Bazley's bounds for two anyons with statistics parameter 1/2 in a trap, with dipolar repulsion

Two anyons in a plane gain the phase exp(iπα), α = 1/2, on exchange, and their wavefunction vanishes at contact. They have H = ½(p₁² + p₂² + r₁² + r₂²) + V in oscillator units, with V = 20/r³ at distance r. E is the second level with relative angular momentum α and an unexcited centre of mass.

Bounds are rounded outwards (lower ones down, upper ones up). Gaps come from the printed numbers.

Write the state as f(r) times the free r^(1/2) exp(−r²/4). On f, H = 5/2 + K + V, and means ⟨…⟩ have the weight r² exp(−r²/2). Here Krᵏ = k rᵏ − k(k + 1) rᵏ⁻², so Kr² = −6 + 2r² and Kr⁴ = −20r² + 4r⁴. ⟨Krᵏ⟩ = 0 and ⟨r⟩ = μ = 2√(2/π) ≈ 1.595769 give ⟨r²⟩ = 3, ⟨r³⟩ = 4μ, ⟨r⁴⟩ = 15, ⟨r⁵⟩ = 24μ, ⟨r⁶⟩ = 105, ⟨r⁷⟩ = 192μ, ⟨r⁸⟩ = 945, ⟨r⁹⟩ = 1920μ and ⟨r¹¹⟩ = 23040μ.

K has eigenfunctions f₀ = 1, f₁ = 1 − (1/3)r² and f₂ = 1 − (2/3)r² + (1/15)r⁴, at 0, 2 and 4, and ⟨f₁²⟩ = ⟨1 − (2/3)r² + (1/9)r⁴⟩ = 1 − 2 + 5/3 = 2/3 and ⟨f₂²⟩ = ⟨1 − (4/3)r² + (26/45)r⁴ − (4/45)r⁶ + (1/225)r⁸⟩ = 1 − 4 + 26/3 − 28/3 + 21/5 = 8/15. If P projects on the first n, Schwarz's inequality gives Bazley's V ≥ P(PV⁻¹P)⁻¹P. K plus this smaller operator is an n × n matrix with all other levels untouched, so its levels are lower bounds. V⁻¹ = r³/20 needs
⟨f₀|r³|f₀⟩ = ⟨r³⟩ = 4μ
⟨f₀|r³|f₁⟩ = ⟨r³ − (1/3)r⁵⟩ = 4μ − 8μ = −4μ
⟨f₁|r³|f₁⟩ = ⟨r³ − (2/3)r⁵ + (1/9)r⁷⟩ = 4μ − 16μ + (64/3)μ = (28/3)μ
⟨f₀|r³|f₂⟩ = ⟨r³ − (2/3)r⁵ + (1/15)r⁷⟩ = 4μ − 16μ + (64/5)μ = (4/5)μ
⟨f₁|r³|f₂⟩ = ⟨r³ − r⁵ + (13/45)r⁷ − (1/45)r⁹⟩ = 4μ − 24μ + (832/15)μ − (128/3)μ = −(36/5)μ
⟨f₂|r³|f₂⟩ = ⟨r³ − (4/3)r⁵ + (26/45)r⁷ − (4/45)r⁹ + (1/225)r¹¹⟩ = 4μ − 32μ + (1664/15)μ − (512/3)μ + (512/5)μ = (44/3)μ.
Normalized, V⁻¹ ≈ [[0.3192, −0.3909, 0.08740], [−0.3909, 1.117, −0.9634], [0.08740, −0.9634, 2.194]], which is inverted before rounding.
For n = 2, inverting and adding K gives [[5.483, 1.919], [1.919, 3.567]], with second eigenvalue 4.525 + √(0.958² + 1.919²) ≈ 6.670. Merging all its eigenvalues, 2.380 and 6.670, with the untouched 4, 6, … leaves E − 5/2 ≥ 4.000.
For n = 3, inverting and adding K gives [[7.3192, 3.7176, 1.3408], [3.7176, 5.3291, 1.3137], [1.3408, 1.3137, 4.9792]], with second eigenvalue 4.404 < 6, so E − 5/2 ≥ 4.403.

Against the weight's r², ⟨r⁻³⟩ diverges, so first-order theory gives no upper bound. Here are the bounds on E − 5/2, with gaps relative to V's shift of this level, about 2.65.
n | lower | below the final upper bound
2 | 4.000 | 24%
3 | 4.403 | 9.3%
4 | 4.563 | 3.2%
8 | 4.6453 | 0.12%
16 | 4.648534 | 0.00083%
32 | 4.6485505 | 0.00021%
The last step divides the gap by 0.00083/0.00021 ≈ 4.0. Inner projections and Rayleigh–Ritz on 24 powers of r, odd ones included and the trial ones starting at r (0.21 s), give 4.64855610234 ≤ E − 5/2 ≤ 4.64855610312. Altogether 7.14855610234 ≤ E ≤ 7.14855610312.